Choosing N-representability conditions beyond P, Q and G: 7 electrons in 6 orbitals of CH₃CH₂···H···SH with H1 2.38 Å from C2 and 1.33 Å from S

The reacting complex CH₃CH₂···H···SH, with H1 2.38 Å from C2 and 1.33 Å from S, in a straight line. We keep 7 electrons in 6 atom-centred combinations of ROHF/def2-SVP orbitals of the doublet, and freeze the other 28. They are 1 = sp(S→H10), 2 = s(H10), 3 = s(H1), 4 = sp(S→H1), 5 = p(S), 6 = sp(C2).

H = Σ h_pq E_pq + ½ Σ (pq|rs)(E_pq E_rs − δ_qr E_ps), where E_pq = a_p†a_q + b_p†b_q, and a and b annihilate up and down electrons. Our bounds are for this finite model, defined by these rounded integrals, with h_pq = h_qp, (pq|rs) = (qp|rs) = (rs|pq) and all others zero. Repulsion integrals under 2 were replaced by their mean field. All energies are in millihartree.
h11 = −2778, h22 = −2348, h33 = −2465, h44 = −2797, h55 = −2531, h66 = −1446, h12 = −382, h13 = −59, h14 = −199, h16 = 3, h23 = 14, h24 = −66, h26 = −5, h34 = −388, h36 = −35, h46 = 35
(11|11) = 599, (11|22) = 435, (11|33) = 331, (11|44) = 494, (11|55) = 459, (11|66) = 153, (22|22) = 790, (22|33) = 257, (22|44) = 330, (22|55) = 322, (22|66) = 141, (33|33) = 802, (33|44) = 438, (33|55) = 323, (33|66) = 265, (44|44) = 600, (44|55) = 458, (44|66) = 172, (55|55) = 469, (55|66) = 153, (66|66) = 582
(12|12) = 17, (13|13) = 4, (14|14) = 52, (15|15) = 43, (24|24) = 4, (25|25) = 4, (34|34) = 17, (35|35) = 4, (36|36) = 4, (45|45) = 44
(11|12) = 27, (11|14) = 32, (11|16) = 3, (11|23) = −6, (11|24) = 3, (11|34) = −2, (11|36) = −6, (11|46) = −2, (22|12) = 34, (22|13) = 2, (22|14) = 31, (22|16) = 2, (22|23) = −8, (22|24) = −3, (22|26) = −3, (22|36) = −3, (22|46) = −2, (33|13) = −3, (33|14) = 31, (33|16) = −2, (33|23) = −8, (33|24) = 3, (33|34) = 34, (33|36) = −19, (33|46) = −6, (44|12) = −2, (44|13) = 2, (44|14) = 32, (44|23) = −7, (44|34) = 27, (44|36) = −11, (44|46) = −4, (55|12) = 2, (55|14) = 14, (55|23) = −4, (55|34) = 2, (55|36) = −6, (55|46) = −2, (66|13) = −3, (66|14) = 7, (66|24) = 2, (66|34) = 2, (66|36) = −4, (66|46) = 9
(12|14) = 9, (13|14) = −2, (14|24) = −2, (14|34) = 9, (15|25) = 2, (15|45) = 15, (34|36) = −3, (35|45) = 2

How cheaply can we bound the energy E of the lowest doublet to within 0.05? The variational 2-RDM (two-electron reduced density matrix) lower bound, or bootstrap, is a semidefinite program. Its unknowns are the one- and two-body moments (expectation values), and it minimizes ⟨H⟩ under conditions that the true state meets. The moments that it finds, the minimizer, need not be those of any state. They can be taken real, and averaged over spin rotations and the changes of orbitals' signs that leave H unchanged. For an open shell, averaging over rotations makes the program smaller but the bound weaker. We start with the sum rules ⟨N⟩ = 7, ⟨E_pq N⟩ = 7⟨E_pq⟩ and ⟨S²⟩ = ¾, and with ⟨O†O⟩ ≥ 0 for every O that removes two electrons (the P condition), adds two (Q) or moves one (G). At each step we try further conditions, going on to larger ones, up to a limit, if none gains much. We shortlist them by their results, and from that list keep the cheapest that meets the target, or else the cheapest that gains at least three quarters as much as the best.

For orbital 1, say, α1 = a1†a1, β1 = b1†b1, α1′ = 1 − α1, S1 is its spin, and z1 and s1 project on zero and single occupation. A configuration lists the number of electrons in each orbital. The upper bound comes from a trial state, here the lowest doublet eigenvector, at −11268.153. Its main configurations, with their weights rounded down, are 111121 33.8%, 110221 14.4%, 201121 13.7%, 021121 9.8%, 112021 9.4%, 200221 5.3%. Numbers are computed in floating point unless they are called proved. Proved bounds are rounded outwards. Unproved energies and gains can be off by 1 in their last digit, as we round them so that they add up. Working uses the printed numbers, an expectation value given without working uses the unrounded moments, and a 0 may be a small number rounded.

Step 1. P, Q and G give −11269.749, which leaves a gap of 1.596. We show a few of the moments, rounded, in units of 10⁻⁴. We mostly pick ones that differ a lot from the trial state's, or that a test below depends on.
moment | meaning | trial state | minimizer
S1·S2 | spin correlation of sp(S→H10) and s(H10) | −4402 | −4418
S1·S4 | spin correlation of sp(S→H10) and sp(S→H1) | 91 | 139
S2·S6 | spin correlation of s(H10) and sp(C2) | −4 | 87
S3·S6 | spin correlation of s(H1) and sp(C2) | −108 | −270
S4·S6 | spin correlation of sp(S→H1) and sp(C2) | 104 | 184
E63 | an electron from s(H1) to sp(C2) | 1232 | 1302
E45² | a pair from p(S) to sp(S→H1) | −123 | −198
Against the trial state, the minimizer changes the terms of H that move no electrons by −1.53. Among the others, it saves most on moving an electron from s(H1) to sp(C2) (−1.13).

To find the numbered tests, we scan thousands of simple inequalities at the minimizer, and pick a few that it breaks, favouring short ones with a large estimated gain.

(1) X = α1 + α2 + β6 − β1 − β2 takes integer values, so X(X − 1) ≥ 0.
⟨½X(X − 1)⟩ = ⟨β1 + β2 − α1β1 + α1α2 − β1α2 − α1β2 + β1β2 + α1β6 − β1β6 − α2β2 + α2β6 − β2β6⟩ = 5328 + 4677 − 2378 + 11 − 2956 − 2956 + 11 + 2640 − 2632 − 1721 + 2275 − 2333 = −34, which is impossible. The trial state gives 16.3.

Erdahl's T1 condition is ⟨O†O + OO†⟩ ≥ 0 for any sum O of products of three annihilators. The three-body terms cancel. T2 is like T1, but for products of a creator followed by two annihilators. T2′ extends T2 by letting each of its two squares add its own single annihilators, on any of the same orbitals, to O. Braces limit O to some orbitals. Three sets in braces give the orbitals for each of O's three factors. Doublet or quartet limits O to that spin.
A condition's cost is its number of Lagrange multipliers: one for an equation or inequality, and r(r + 1)/2 for each spin block with r rows, which makes 2034 for P, Q and G. Its least eigenvalue is that of its matrix at the current minimizer, in the moments' units, with a row for each distinct product of operators. Its gain is the rise in the bound when we add it and solve again.
To search for good orbitals for a type of condition, we estimate the gains of many choices, solve with up to three of the most promising, and list the best. Other candidates may just take the orbitals of a numbered test. In all we solve with 13 conditions, and list 6.
condition | cost | least eigenvalue | gain
T1 on {3,4,6} | 37 | −20 | 0.106
T1 on {6}{2,3}{3,4,6} | 51 | −20 | 0.121
(1) for every choice of orbitals | 60 | – | 0.033
T2 on {1,3,4,6}†{2}{1,2,4} | 246 | −45 | 0.282
doublet T1 on {1,2}{2,3}{1,3,4,6} | 253 | −47 | 0.364
T2′ on {2,3,4,6}†{2}{1,2} | 263 | −44 | 0.121
We keep T2 on {1,3,4,6}†{2}{1,2,4}, and the gap falls to 1.314.

Step 2.
moment | meaning | trial state | minimizer
S2·S6 | spin correlation of s(H10) and sp(C2) | −4 | 61
S3·S6 | spin correlation of s(H1) and sp(C2) | −108 | −249
S4·S6 | spin correlation of sp(S→H1) and sp(C2) | 104 | 225
E63 | an electron from s(H1) to sp(C2) | 1232 | 1300
E15² | a pair from p(S) to sp(S→H10) | −131 | −219

We can ask that a few orbitals have a positive reduced density matrix, with only the electron numbers and spins that the other orbitals can complete. Its higher moments are new unknowns, shared with any other condition on those orbitals. A density matrix has a row for each allowed state. Higher moments are chosen to make the least eigenvalue as large as possible, even where kept conditions share them.
We solve with 17 conditions, and list 8.
condition | cost | least eigenvalue | gain
density matrix of {5,6} | 15 | −1.6 | 0.002
T2′ on {2,3,6}†{1,2}{1,2} | 216 | −24 | 0.007
T1 on {2,3,4,6} | 220 | −37 | 0.171
doublet T1 on {1,2}{2,3}{1,3,4,6} | 253 | −7.2 | 0.159
T1 on {3,4}{1,3,4}{2,3,6} | 259 | −38 | 0.203
quartet T2 on {1,2,3,4} | 300 | −6.2 | 0.178
doublet T2 on {1,2,3,4}†{1,2}{1,2,4} | 528 | −2.9 | 0.073
T1 on {1,4,6}{2,3,4}{2,3,4,6} | 616 | −40 | 0.503
We keep T1 on {1,4,6}{2,3,4}{2,3,4,6}, and the gap falls to 0.811.

Step 3.
moment | meaning | trial state | minimizer
z5 | p(S) empty | 6 | 15
S3·S6 | spin correlation of s(H1) and sp(C2) | −108 | −215
S4·S6 | spin correlation of sp(S→H1) and sp(C2) | 104 | 193
S5·S6 | spin correlation of p(S) and sp(C2) | 0 | 7
E63 | an electron from s(H1) to sp(C2) | 1232 | 1273

(2) W = S2·S5 − 2 S5·S6 vanishes unless p(S) has an unpaired electron. If only orbital 2 has one too, W ≥ −¾, and if only 6 has, W ≥ −½. If both have, W is −¼ in the quartet and ¼ ± ½√7 in the doublets. So, rounding down, W ≥ −(9/8) s5.
⟨(9/8) s5 + S2·S5 − 2 S5·S6⟩ = (9/8)(0) + 0 − 2(7) = −14, which is impossible. The trial state gives 0.

A triangle inequality says that the probabilities of an occupation pattern on three spin orbitals and of its opposite have a nonnegative sum.
We solve with 25 conditions, and list 12. From a long list like this one we also drop some at random, but never the best of all.
condition | cost | least eigenvalue | gain
(2) alone | 1 | – | 0.021
doublet T2 on {5}†{5}{1,2,4,6} | 36 | −9.4 | 0.030
T2 on {5}†{5}{1,2,4,6} | 46 | −9.4 | 0.030
doublet T1 on {2,5}{1,2,4}{2,4,5} | 136 | −2.1 | 0.025
T2′ on {5}†{5}{1,2,4,6} | 181 | −9.4 | 0.030
all triangle inequalities | 440 | −4.6 | 0.021
quartet T2 on {1,3,4,5}†{1,3,4,5}{2,3,4,5} | 820 | −4.6 | 0.078
T1 on {1,2,3,4,5} | 875 | −6.9 | 0.107
T2′ on {1,2,3,4,6}†{1,2}{1,2,3} | 1395 | −15 | 0.150
all of T1 | 2695 | −17 | 0.479
T2′ on {1,2,3,4} | 2928 | −6.4 | 0.215
T2′ on {1,2,3,4,5}†{2,4,5}{1,2,4,5} | 4120 | −8.2 | 0.231
We keep all of T1, and the gap falls to 0.332.

Step 4. The unit is now 10⁻⁵.
moment | meaning | trial state | minimizer
z5 | p(S) empty | 57 | 83
S3·S6 | spin correlation of s(H1) and sp(C2) | −1078 | −1822
S4·S6 | spin correlation of sp(S→H1) and sp(C2) | 1040 | 1695
S5·S6 | spin correlation of p(S) and sp(C2) | 0 | 20
E63 | an electron from s(H1) to sp(C2) | 12315 | 12628
Against the trial state, the minimizer changes the terms of H that move no electrons by −0.17. Among the others, it saves most on moving an electron from s(H1) to sp(C2) (−0.50).

(3) While p(S) holds one electron, the other orbitals have spin 0 or 1, to make ½ in all. Then S5·S = ½(S² + S5² − (S − S5)²) is ¾ or −¼. So S5·S ≤ ¾ s5.
⟨S5·S⟩ = ⟨¾ s5 + S1·S5 + S2·S5 + S3·S5 + S4·S5 + S5·S6⟩ = ¾(6) + 2 + 0 + 2 + 4 + 20 = 32.5
⟨¾ s5 − S5·S⟩ = ¾(6) − 32.5 = −28, which is impossible. The trial state gives 0.

(4) This tests the spins and occupations of p(S) and sp(C2) with the T2′ operators u = b5†a5b6, v = α5′a6, w = β5′a6 and x = b5†b1a5, writing (u,v) for ⟨u†v + vu†⟩.
(u,u) = ⟨α5β5′β6 + α5′β5β6′⟩ = ⟨α5′ − α5′β5′ − α5′β6 + β5′β6⟩ = 86 − 83 − 35 + 22 = −10, which is already impossible
(v,v) = ⟨α5′α6 + α5′α6′⟩ = ⟨α5′⟩ = 86
(w,w) = ⟨β5′α6 + β5′α6′⟩ = ⟨β5′⟩ = 86
(x,x) = ⟨β1α5β5′ + β1′α5′β5⟩ = ⟨α5′ − β1α5′ + β1β5′ − α5′β5′⟩ = 86 − 69 + 67 − 83 = 1
(u,v) = ⟨−a5†b6†b5a6⟩ = 13
(u,w) = ⟨a5†b6†b5a6⟩ = −13
(u,x) = ⟨b6†b1α5′ − b6†b1β5′⟩ = 6 − 9 = −3
(v,w) = ⟨α5′β5′⟩ = 83
(v,x) = ⟨a6†b5†b1a5⟩ = 2
(w,x) = ⟨−a6†b5†b1a5⟩ = −2
For O = 3u − 2v + 2w + x, (O,O) = 9(−10) + 4(86) + 4(86) + 1 − 12(13) + 12(−13) + 6(−3) − 8(83) − 4(2) + 4(−2) = −411, which is impossible. The trial state gives 0.

We solve with 7 conditions, and list 6.
condition | cost | least eigenvalue | gain
(3) alone | 1 | – | 0.008
(3) for every choice of orbitals | 6 | – | 0.008
(4) for every choice of orbitals | 120 | – | 0.004
doublet T2 on {1,2,3,4,6}†{1,2,3,4}{1,2,3,4} | 3240 | −37 | 0.073
T2 on {1,2,3,4,6}†{1,2,3,4}{1,2,3,4} | 3705 | −37 | 0.108
T2′ on {1,2,3,4,5}†{2,4,5}{1,2,4,5} | 4120 | −24 | 0.053
We keep T2 on {1,2,3,4,6}†{1,2,3,4}{1,2,3,4}, and the gap falls to 0.224.

Step 5.
moment | meaning | trial state | minimizer
z5 | p(S) empty | 57 | 74
S3·S6 | spin correlation of s(H1) and sp(C2) | −1078 | −1725
S4·S6 | spin correlation of sp(S→H1) and sp(C2) | 1040 | 1587
S5·S6 | spin correlation of p(S) and sp(C2) | 0 | 28
E63 | an electron from s(H1) to sp(C2) | 12315 | 12609

(5) This tests the amplitude for moving an electron from s(H10) to sp(C2) with the T2 operators u = b5†a5b6 and v = b5†b2a5.
(u,u) = ⟨α5β5′β6 + α5′β5β6′⟩ = ⟨α5′ − α5′β5′ − α5′β6 + β5′β6⟩ = 76 − 74 − 45 + 27 = −16, which is already impossible
(v,v) = ⟨β2α5β5′ + β2′α5′β5⟩ = ⟨α5′ − β2α5′ + β2β5′ − α5′β5′⟩ = 76 − 55 + 54 − 74 = 1
(u,v) = ⟨b6†b2α5′ − b6†b2β5′⟩ = −1 − 2 = −3
For O = 4u + v, (O,O) = 16(−16) + 1 + 8(−3) = −279, which is impossible. The trial state gives 0.

We solve with 8 conditions, and list 6.
condition | cost | least eigenvalue | gain
(5) with any coefficients | 3 | −17 | 0.005
T2 on {5}†{5}{2,6} | 13 | −36 | 0.006
T2 on {5}†{5}{1,2,4,6} | 46 | −37 | 0.008
all triangle inequalities | 440 | −17 | 0.005
density matrix of {2,3,4,6} | 846 | −0.76 | 0.160
doublet T2 on {1,2,3,4,6}†{1,2,3,4}{1,2,3,4} | 3240 | 0 | 0.000
The last addition has cut the gain of doublet T2 on {1,2,3,4,6}†{1,2,3,4}{1,2,3,4} from 0.073 to 0.000. We keep the density matrix of {2,3,4,6}, and the gap falls to 0.064.

Step 6. The unit is now 10⁻⁶.
moment | meaning | trial state | minimizer
z5 | p(S) empty | 570 | 609
S1·S6 | spin correlation of sp(S→H10) and sp(C2) | 546 | −63
S2·S6 | spin correlation of s(H10) and sp(C2) | −438 | −27
S4·S5 | spin correlation of sp(S→H1) and p(S) | 0 | 26
E63 | an electron from s(H1) to sp(C2) | 123151 | 123765

(6) X = α4 + α5′ − β5′ takes integer values, so X(X − 1) ≥ 0.
⟨½X(X − 1)⟩ = ⟨β5′ + α4α5′ − α4β5′ − α5′β5′⟩ = 613 + 463 − 480 − 609 = −13, which is impossible. The trial state gives 0.

condition | cost | least eigenvalue | gain
density matrix of {4,5} | 15 | −12 | 0.001
(6) for every choice of orbitals | 30 | – | 0.001
T2 on {5}†{5}{1,2,3,4} | 46 | −55 | 0.003
T2 on {5}†{5}{1,2,4,6} | 46 | −315 | 0.003
all triangle inequalities | 440 | −127 | 0.001
T2′ on {1,2,3,4,5}†{1,2,3,4}{2,3,4,5} | 9150 | −86 | 0.018
We keep T2′ on {1,2,3,4,5}†{1,2,3,4}{2,3,4,5}, and the gap falls to 0.046.

These six additions cost 17258, and meet the target. Leaving out each addition in turn would lose 0.000, 0.000, 0.035, 0.005, 0.166 and 0.018. So T1 on {1,4,6}{2,3,4}{2,3,4,6}, the costliest that the target can spare, could now be dropped, which would save 616 and leave a gap of 0.046. For comparison, P, Q and G would leave 0.332 with all of T1 at a cost of 2695, or 0.011 with all of T2′ at a cost of 30201.

For the member of the multiplet with Sz = S, which S₊ annihilates, instead of the average over rotations, P, Q and G alone would cost 5772 and leave an energy gap of 1.018.

For the conditions that we kept, the Lagrange multipliers write H as a constant plus terms with nonnegative expectation values (a sum-of-squares certificate, too long to print). Rounding them and the trial state, checking in exact arithmetic and rounding the result outwards proves −11268.200 ≤ E ≤ −11268.153.
Evaluating the certificate in the trial state shows where the remaining gap is, rounded so as to add up: 0.002 in P, 0.003 in Q, 0.010 in G, 0.013 in all of T1, 0.005 in T2 on {1,2,3,4,6}†{1,2,3,4}{1,2,3,4}, 0.006 in the density matrix of {2,3,4,6} and 0.007 in T2′ on {1,2,3,4,5}†{1,2,3,4}{2,3,4,5}. The other conditions have under 0.001 each.